Two-electron density-matrix bounds for HSC⁺, (8e, 8o)

The model geometry is Cs, with these bond lengths in Å: C–S 1.60; S–H 1.42. Angle: H–S–C 69°. H is the Coulomb Hamiltonian of 8 electrons in the 8 natural orbitals of a ¹A′ CASSCF/cc-pVTZ solution, with 7 inner orbitals (6 a′, 1 a″) kept full. This finite model is defined by its integrals in double precision, and its lower bounds say nothing about the continuum.

Orbitals (Cs labels; main atomic weights):
1 (a′): σ(C–S); S 3p 56%, C 2s 21%
2 (a′): σ(S–H); S 3p 51%, H 1s 30%
3 (a″): π(C–S); S 3p 69%, C 2p 29%
4 (a′): on C; C 2s 60%, C 2p 36%
5 (a″): π*(C–S); C 2p 67%, S 3p 30%
6 (a′): in-plane π*(C–S); C 2p 86%, S 3p 10%
7 (a′): σ*(C–S); S 3p 42%, C 2p 22%, H 1s 19%
8 (a′): σ*(C–S, S–H); H 1s 31%, S 3p 30%, non-valence 13%

The determinant Φ with occupations |22220000⟩ lies at −435.5457 hartree. E is H's lowest singlet eigenvalue, in millihartree (mEh) from there, and −E will be called the correlation energy. How closely does each positivity condition bound E, and what does it forbid?

Energy bounds are rounded outwards (lower ones down, upper ones up). The gaps and percentages that follow come from the printed numbers, and are rounded down where marked ≥.

⟨H⟩ is linear in the one- and two-electron density matrices (the moments), so its minimum under conditions that every state obeys is a lower bound, here certified in interval arithmetic. The minimizing moments are called the optimum. With annihilators a, occupations n = a†a and their total N, ⟨B†B⟩ ≥ 0 for any linear combination B of monomials aa (D), a†a† (Q) or a†a (G). For aaa (T1) or a†aa (T2), the three-electron terms cancel in ⟨B†B + BB†⟩ ≥ 0. The moments are spin-invariant, and obey the sum rules ⟨X(N − 8)⟩ = ⟨XS_z⟩ = 0 for X = 1 or a†a. So the 8 electrons form 10 singlet and 18 triplet pairs, as do the 8 holes. The 616 distinct moments fill blocks of these sizes.
operators | A′ | A″
D, Q, spin 0 | 24 | 12
D, Q, spin 1 | 16 | 12
G, spin 0 | 40 | 24
G, spin 1 | 40 | 24
T1, spin 1/2 | 94 | 74
T1, spin 3/2 | 26 | 30
T2, spin 1/2 | 288 | 224
T2, spin 3/2 | 120 | 104

H couples Φ by V = 97 mEh to a function with occupations |22200200⟩ that lies Δ = 516 above it, so those two alone reach about Δ/2 − √(V² + Δ²/4) = −18. Full CI (924 ¹A′ functions) gives a state Ψ with the leading weights |22220000⟩ 0.902, |22200200⟩ 0.023, |22022000⟩ 0.016, |12121010⟩ 0.0066, |21121100⟩ 0.0064, |22202000⟩ 0.0044 and occupations 1.971, 1.958, 1.938, 1.929, 0.073, 0.070, 0.038, 0.023. Ψ proves E ≤ −114.505 and is numerically exact, so a lower bound's gap to that is its own slack. Among cheaper upper bounds, CISD (87 functions) gives −104.2, CISDT (299 functions) gives −107.7 and CISDTQ (625 functions) gives −114.05.

In the ladder, Pauli caps each spin orbital at one electron. An eigenvalue is the least value of a condition's mean square over B with coefficients of norm 1, and the last column has those below −10⁻⁵ of the next two conditions, at each optimum.
conditions | E ≥ | gap | gap over −E | seconds | eigenvalues
D | −2932 | 2817.495 | 2461% | 0.09 | Q −2.9, G −12
D+Pauli | −2367 | 2252.495 | 1967% | 0.1 | Q −1.0, G −5.0
DQ | −1291 | 1176.495 | 1027% | 0.1 | G −3.0, T1 −0.50
DG | −155.4 | 40.895 | 36% | 0.2 | Q −0.063, T1 −0.066
DQG | −141.2 | 26.695 | 23% | 0.2 | T1 −0.023, T2 −0.034
DQG+T1 | −123.12 | 8.615 | 7.5% | 0.5 | T2 −0.0052
DQG+T2 | −115.482 | 0.977 | 0.85% | 3.5 | –
DQG+T1+T2 | −115.482 | 0.977 | 0.85% | 4.0 | –

D alone lets orbital 4 [on C] hold 3.14 electrons, and Pauli closes 20% of the D gap.

The D+Pauli optimum violates Q, for example on orbitals 1 [σ(C–S)] and 2 [σ(S–H)]. Take B₁ = a†₁↑a†₁↓ and B₂ = a†₂↑a†₂↓.
rounded mean of | Ψ | D+Pauli
B₁†B₁ = (1−n₁↑)(1−n₁↓) = 1 − n₁↑ − n₁↓ + n₁↑n₁↓ | 0.005 | −0.149
B₂†B₂ = (1−n₂↑)(1−n₂↓) = 1 − n₂↑ − n₂↓ + n₂↑n₂↓ | 0.013 | −0.184
B₁†B₂ = a₁↓a₁↑a†₂↑a†₂↓ = a†₂↑a†₂↓a₁↓a₁↑ | 0.003 | −0.592
The last column's −0.184 for B₂ is already impossible, and the cross term makes it worse. For B = B₁ + B₂, ⟨B†B⟩ = −0.149 − 0.184 − 2×0.592 = −1.517, against 0.024 in Ψ. In all, Q closes 48% of the D+Pauli gap. Imposing this 2×2 block alone gives E ≥ −2332, or 3.3% of the gain from Q. All of Q on these 2 orbitals gives E ≥ −2277, or 8.4% of that gain.

The DQ optimum violates G, for example on orbitals 3 [π(C–S)] and 5 [π*(C–S)]. For B = a†₃↑a₅↑, B†B = (1−n₃↑)n₅↑ = n₅↑ − n₃↑n₅↑ has the mean 0.030 in Ψ, but −1.000 in that optimum. In all, G closes 98% of the DQ gap. Imposing this inequality alone gives E ≥ −1262, or 2.5% of the gain from G. All of G on these 2 orbitals gives E ≥ −1250, or 3.6% of that gain.

The DG optimum violates Q, for example on orbitals 3 [π(C–S)], 4 [on C] and 5 [π*(C–S)]. Take B₁ = a†₅↑a†₅↓, B₂ = a†₄↑a†₄↓ and B₃ = a†₃↑a†₃↓.
rounded mean of | Ψ | DG
B₁†B₁ = (1−n₅↑)(1−n₅↓) = 1 − n₅↑ − n₅↓ + n₅↑n₅↓ | 0.952 | 0.935
B₂†B₂ = (1−n₄↑)(1−n₄↓) = 1 − n₄↑ − n₄↓ + n₄↑n₄↓ | 0.031 | 0.026
B₃†B₃ = (1−n₃↑)(1−n₃↓) = 1 − n₃↑ − n₃↓ + n₃↑n₃↓ | 0.019 | 0.024
B₁†B₂ = a₅↓a₅↑a†₄↑a†₄↓ = a†₄↑a†₄↓a₅↓a₅↑ | −0.065 | −0.122
B₁†B₃ = a₅↓a₅↑a†₃↑a†₃↓ = a†₃↑a†₃↓a₅↓a₅↑ | −0.129 | −0.156
B₂†B₃ = a₄↓a₄↑a†₃↑a†₃↓ = a†₃↑a†₃↓a₄↓a₄↑ | 0.010 | −0.005
For B = B₁ + 2B₂ + 3B₃, the last column gives ⟨B†B⟩ = 0.935 + 4×0.026 + 9×0.024 − 4×0.122 − 6×0.156 − 12×0.005 = −0.229, against 0.333 in Ψ. In all, Q closes 35% of the DG gap. Imposing this 3×3 block alone gives E ≥ −155.0, or 2.8% of the gain from Q. All of Q on these 3 orbitals gives E ≥ −155.0, or 2.8% of that gain.

The DQG optimum violates T1, for example on orbitals 2 [σ(S–H)], 4 [on C] and 6 [in-plane π*(C–S)]. Take B₁ = a₄↓a₄↑a₂↑ and B₂ = a₆↓a₆↑a₂↑ (braces are anticommutators).
rounded mean of | Ψ | DQG
{B₁†, B₁} = n₂↑n₄↑n₄↓ + (1−n₂↑)(1−n₄↑)(1−n₄↓) = 1 − n₂↑ − n₄↑ − n₄↓ + n₂↑n₄↑ + n₂↑n₄↓ + n₄↑n₄↓ | 0.941 | 0.954
{B₂†, B₂} = n₂↑n₆↑n₆↓ + (1−n₂↑)(1−n₆↑)(1−n₆↓) | 0.038 | 0.023
{B₁†, B₂} = [n₂↑ + (1−n₂↑)]a†₄↑a†₄↓a₆↓a₆↑ = a†₄↑a†₄↓a₆↓a₆↑ | −0.152 | −0.174
In the last column the cross term's size exceeds the Cauchy–Schwarz limit √(0.954×0.023) = 0.148. For B = B₁ + 5B₂, ⟨B†B + BB†⟩ = 0.954 + 25×0.023 − 10×0.174 = −0.211, against 0.371 in Ψ. In all, T1 closes 68% of the DQG gap. Imposing this 2×2 block alone gives E ≥ −141.0, or 1.1% of the gain from T1. All of T1 on these 3 orbitals gives E ≥ −140.9, or 1.7% of that gain.

The DQG optimum violates T2, for example on orbitals 2 [σ(S–H)], 3 [π(C–S)], 4 [on C], 5 [π*(C–S)] and 6 [in-plane π*(C–S)]. Take B₁ = a†₅↓a₄↑a₂↑ and B₂ = a†₃↓a₆↑a₄↑.
rounded mean of | Ψ | DQG
{B₁†, B₁} = n₂↑n₄↑(1−n₅↓) + (1−n₂↑)(1−n₄↑)n₅↓ = n₅↓ + n₂↑n₄↑ − n₂↑n₅↓ − n₄↑n₅↓ | 0.919 | 0.931
{B₂†, B₂} = (1−n₃↓)n₄↑n₆↑ + n₃↓(1−n₄↑)(1−n₆↑) | 0.011 | 0.000
{B₁†, B₂} = −[n₄↑ + (1−n₄↑)]a†₂↑a†₃↓a₆↑a₅↓ = −a†₂↑a†₃↓a₆↑a₅↓ | 0.044 | 0.078
In the last column B₂ has a mean square of about zero, which by Cauchy–Schwarz leaves no room for such a cross term. For B = B₁ − 8B₂, ⟨B†B + BB†⟩ = 0.931 + 64×0.000 − 16×0.078 = −0.317, against 0.919 in Ψ. In all, T2 closes 96% of the DQG gap. Imposing this 2×2 block alone gives E ≥ −141.0, or 0.8% of the gain from T2. All of T2 on these 5 orbitals gives E ≥ −138.1, or 12% of that gain.

The DQG+T1 optimum violates T2, for example on orbitals 1 [σ(C–S)], 2 [σ(S–H)], 3 [π(C–S)], 5 [π*(C–S)] and 7 [σ*(C–S)]. Take B₁ = a†₇↓a₅↑a₁↑, B₂ = a†₂↓a₃↑a₂↑ and B₃ = a†₅↓a₅↑a₃↑, with {B₁†, B₂} = 0.
rounded mean of | Ψ | DQG+T1
{B₁†, B₁} = n₁↑n₅↑(1−n₇↓) + (1−n₁↑)(1−n₅↑)n₇↓ = n₇↓ + n₁↑n₅↑ − n₁↑n₇↓ − n₅↑n₇↓ | 0.03238 | 0.03590
{B₂†, B₂} = n₂↑(1−n₂↓)n₃↑ + (1−n₂↑)n₂↓(1−n₃↑) | 0.00718 | 0.00533
{B₃†, B₃} = n₃↑n₅↑(1−n₅↓) + (1−n₃↑)(1−n₅↑)n₅↓ | 0.00122 | 0.00117
{B₁†, B₃} = −[n₅↑ + (1−n₅↑)]a†₁↑a†₅↓a₇↓a₃↑ = −a†₁↑a†₅↓a₇↓a₃↑ | −0.00296 | −0.00395
{B₂†, B₃} = −[n₃↑ + (1−n₃↑)]a†₂↑a†₅↓a₅↑a₂↓ = −a†₂↑a†₅↓a₅↑a₂↓ | −0.00102 | −0.00249
For B = B₁ + 3B₂ + 6B₃, the last column gives ⟨B†B + BB†⟩ = 0.03590 + 9×0.00533 + 36×0.00117 − 12×0.00395 − 36×0.00249 = −0.01105, against 0.06868 in Ψ. In all, T2 closes 89% of the DQG+T1 gap. Imposing this 3×3 block alone gains next to nothing. All of T2 on these 5 orbitals gives E ≥ −123.09, or 0.4% of the gain from T2.

The optima's moments, here and above, are uncertified. In this selection, n with no arrow counts both spins, and S is an orbital's spin.
rounded mean of | Ψ | DQG+T1+T2 | DQG+T1 | DQG | DQ
n₁ | 1.971 | 1.970 | 1.967 | 1.961 | 1.000
n₂ | 1.958 | 1.956 | 1.953 | 1.945 | 1.000
n₃ | 1.938 | 1.937 | 1.928 | 1.917 | 1.000
n₄ | 1.929 | 1.927 | 1.915 | 1.907 | 1.000
n₅ | 0.073 | 0.075 | 0.083 | 0.092 | 1.000
n₆ | 0.070 | 0.072 | 0.078 | 0.090 | 1.000
n₇ | 0.038 | 0.039 | 0.047 | 0.047 | 1.000
n₈ | 0.023 | 0.024 | 0.028 | 0.040 | 1.000
a†₆↑a†₆↓a₄↓a₄↑ | −0.152 | −0.153 | −0.161 | −0.174 | 0.053
a†₅↑a†₅↓a₃↓a₃↑ | −0.129 | −0.130 | −0.141 | −0.137 | −0.157
a†₅↑a†₅↓a₄↓a₄↑ | −0.065 | −0.065 | −0.063 | −0.073 | −0.106
S₃·S₅ | −0.015 | −0.015 | −0.015 | −0.013 | 1.041
S₂·S₆ | −0.009 | −0.009 | −0.009 | −0.006 | −0.244

So −115.482 ≤ E ≤ −114.505. CISD provably holds at least 104.2/141.2 ≥ 73.7% of the correlation energy by DQG, and 104.2/115.482 ≥ 90.2% by DQG+T1+T2.